Sharing out the kinetic energy in H₅⁴⁺ as a piece of the face-centred cubic lattice

Nuclei 1–5, each of charge 1, are fixed at (0,0,2), (0,1,1), (1,1,0), (1,1,2) and (2,2,2), in units of 1.2/√2. An electron in ℝ³, at distances r₁, …, r₅ from them, has H = −½Δ − 1/r₁ − … − 1/r₅ in atomic units. How well do fragments of fewer than 5 nuclei bound its ground energy E from below?

Bounds are rounded outwards (lower ones down, upper ones up). Gaps, and the percentages of them closed, come from the printed bounds.

The point group is C₁, and no two sites are equivalent. The distances are
site | to 1 | to 2 | to 3 | to 4 | to 5
1 | 0 | 1.2 | 2.08 | 1.2 | 2.4
2 | 1.2 | 0 | 1.2 | 1.2 | 2.08
3 | 2.08 | 1.2 | 0 | 1.70 | 2.08
4 | 1.2 | 1.2 | 1.70 | 0 | 1.2
5 | 2.4 | 2.08 | 2.08 | 1.2 | 0

If H is an average of Hamiltonians with charges on fewer sites, E is at least the average of their ground energies, since H's ground state is a trial state for each of these fragments. Single atoms do best with charge 5 each and the weights 1/5, 1/5, 1/5, 1/5 and 1/5, which gives E ≥ −12.5. For more sites, a search with linear programs picks weights, and charges in steps of 0.5. Beyond pairs it skips some sets of sites, favouring the most spread out. Pairs are certified in spheroidal coordinates, larger fragments by Birman–Schwinger.

With nearest-neighbour pairs:
−½Δ − 3/r₁ − 2/r₂ (sites 1.2 apart) ≥ −6.257, weight 1/6
−½Δ − 3/r₁ − 2/r₄ (sites 1.2 apart) ≥ −6.257, weight 1/6
−½Δ − 2/r₂ − 3/r₃ (sites 1.2 apart) ≥ −6.257, weight 1/3
−½Δ − 2/r₄ − 3/r₅ (sites 1.2 apart) ≥ −6.257, weight 1/3
The charges add up: (1/6)(3) + (1/6)(3) = 1 on {1}; (1/6)(2) + (1/3)(2) = 1 on {2}; (1/3)(3) = 1 on {3}; (1/6)(2) + (1/3)(2) = 1 on {4}; (1/3)(3) = 1 on {5}. So E ≥ −(1/6)(6.257) − (1/6)(6.257) − (1/3)(6.257) − (1/3)(6.257) ≥ −6.257.

With all pairs:
−½Δ − 2.5/r₁ − 2.5/r₃ (sites 2.08 apart) ≥ −4.462, weight 1/5
−½Δ − 2.5/r₁ − 2.5/r₅ (sites 2.4 apart) ≥ −4.242, weight 1/5
−½Δ − 2.5/r₂ − 2.5/r₄ (sites 1.2 apart) ≥ −5.694, weight 1/5
−½Δ − 2.5/r₂ − 2.5/r₅ (sites 2.08 apart) ≥ −4.462, weight 1/5
−½Δ − 2.5/r₃ − 2.5/r₄ (sites 1.70 apart) ≥ −4.848, weight 1/5
The charges add up: (1/5)(2.5) + (1/5)(2.5) = 1 on {1}; (1/5)(2.5) + (1/5)(2.5) = 1 on {2}; (1/5)(2.5) + (1/5)(2.5) = 1 on {3}; (1/5)(2.5) + (1/5)(2.5) = 1 on {4}; (1/5)(2.5) + (1/5)(2.5) = 1 on {5}. So E ≥ −(1/5)(4.462) − (1/5)(4.242) − (1/5)(5.694) − (1/5)(4.462) − (1/5)(4.848) ≥ −4.742.

With triples:
−½Δ − 1.5/r₁ − 1.5/r₂ − 2/r₅ (sites 1.2, 2.4, 2.08 apart) ≥ −3.631, weight 1/3
−½Δ − 1/r₁ − 1.5/r₃ − 1.5/r₄ (sites 2.08, 1.2, 1.70 apart) ≥ −2.975, weight 1/15
−½Δ − 1/r₁ − 2/r₃ − 2/r₄ ≥ −4.180, weight 7/30
−½Δ − 1.5/r₁ − 2/r₃ − 2/r₄ ≥ −4.634, weight 2/15
−½Δ − 2/r₂ − 1/r₃ − 2/r₅ (sites 1.2, 2.08, 2.08 apart) ≥ −3.926, weight 1/6
−½Δ − 2.5/r₂ − 2.5/r₄ (sites 1.2 apart) ≥ −5.694, weight 1/15
The charges add up: (1/3)(1.5) + (1/15)(1) + (7/30)(1) + (2/15)(1.5) = 1 on {1}; (1/3)(1.5) + (1/6)(2) + (1/15)(2.5) = 1 on {2}; (1/15)(1.5) + (7/30)(2) + (2/15)(2) + (1/6)(1) = 1 on {3}; (1/15)(1.5) + (7/30)(2) + (2/15)(2) + (1/15)(2.5) = 1 on {4}; (1/3)(2) + (1/6)(2) = 1 on {5}. So E ≥ −(1/3)(3.631) − (1/15)(2.975) − (7/30)(4.180) − (2/15)(4.634) − (1/6)(3.926) − (1/15)(5.694) ≥ −4.036.

With quadruples:
−½Δ − 1.5/r₁ − 1/r₂ − 1.5/r₃ − 1.5/r₅ (sites 1.2, 2.08, 2.4, 1.2, 2.08, 2.08 apart) ≥ −3.815, weight 2/17
−½Δ − 1.5/r₁ − 1.5/r₂ − 1.5/r₃ − 2/r₅ ≥ −4.767, weight 1/17
−½Δ − 1/r₁ − 1.5/r₂ − 1/r₄ − 1/r₅ (sites 1.2, 1.2, 2.4, 1.2, 2.08, 1.2 apart) ≥ −3.512, weight 5/17
−½Δ − 1.5/r₁ − 1.5/r₃ − 1/r₄ − 1/r₅ (sites 2.08, 1.2, 2.4, 1.70, 2.08, 1.2 apart) ≥ −3.475, weight 3/17
−½Δ − 1.5/r₁ − 2/r₃ − 1.5/r₄ − 1/r₅ ≥ −4.552, weight 2/17
−½Δ − 1.5/r₂ − 1/r₃ − 1.5/r₄ − 0.5/r₅ (sites 1.2, 1.2, 2.08, 1.70, 2.08, 1.2 apart) ≥ −3.696, weight 4/17
The charges add up: (2/17)(1.5) + (1/17)(1.5) + (5/17)(1) + (3/17)(1.5) + (2/17)(1.5) = 1 on {1}; (2/17)(1) + (1/17)(1.5) + (5/17)(1.5) + (4/17)(1.5) = 1 on {2}; (2/17)(1.5) + (1/17)(1.5) + (3/17)(1.5) + (2/17)(2) + (4/17)(1) = 1 on {3}; (5/17)(1) + (3/17)(1) + (2/17)(1.5) + (4/17)(1.5) = 1 on {4}; (2/17)(1.5) + (1/17)(2) + (5/17)(1) + (3/17)(1) + (2/17)(1) + (4/17)(0.5) = 1 on {5}. So E ≥ −(2/17)(3.815) − (1/17)(4.767) − (5/17)(3.512) − (3/17)(3.475) − (2/17)(4.552) − (4/17)(3.696) ≥ −3.781.

All 5 nuclei together, with 8 Sturmian shells each, give −3.6067 ≤ E ≤ −3.5979 in 2.5 s. Gaps are measured from −3.5979.
fragments | site sets tried | lower | gap/(−E) | previous gap closed | added time
atoms | 5 | −12.5 | 247% | – | –
nearest-neighbour pairs | 5 | −6.257 | 74% | 70% | 0.4 s
all pairs | 10 | −4.742 | 32% | 57% | 0.3 s
triples | 7 | −4.036 | 12% | 62% | 24 s
quadruples | 4 | −3.781 | 5.1% | 58% | 37 s

By weight, the chosen pairs are 1.89 apart, against 1.63 over all 10 pairs. Searching again without one pair takes −4.742 to −4.911 for {2,5}, −4.911 for {3,4}, −4.819 for {1,3}, −4.786 for {1,5} and −4.786 for {2,4}. The pair bound lets each fragment choose its own state, with these uncertified moments:
state | ⟨−½Δ⟩ | ⟨1/r⟩ at 1 | ⟨1/r⟩ at 2 | ⟨1/r⟩ at 3 | ⟨1/r⟩ at 4 | ⟨1/r⟩ at 5
{1,3}, charges 2.5, 2.5 | 2.78 | 1.45 | – | 1.45 | – | –
{1,5}, charges 2.5, 2.5 | 2.87 | 1.42 | – | – | – | 1.42
{2,4}, charges 2.5, 2.5 | 2.97 | – | 1.73 | – | 1.73 | –
{2,5}, charges 2.5, 2.5 | 2.78 | – | 1.45 | – | – | 1.45
{3,4}, charges 2.5, 2.5 | 2.73 | – | – | 1.52 | 1.52 | –
all 5 | 1.1 | 0.917 | 1.15 | 0.779 | 1.20 | 0.662
On average they pay 2.83 of kinetic energy for 7.57 of attraction, where the real state pays 1.1 for 4.7.

The nuclei repel by at least 6.615, so the −6.257 from nearest-neighbour pairs, unlike the atoms' bound, puts this geometry above −0.5, the energy of hydrogen and 4 distant bare nuclei.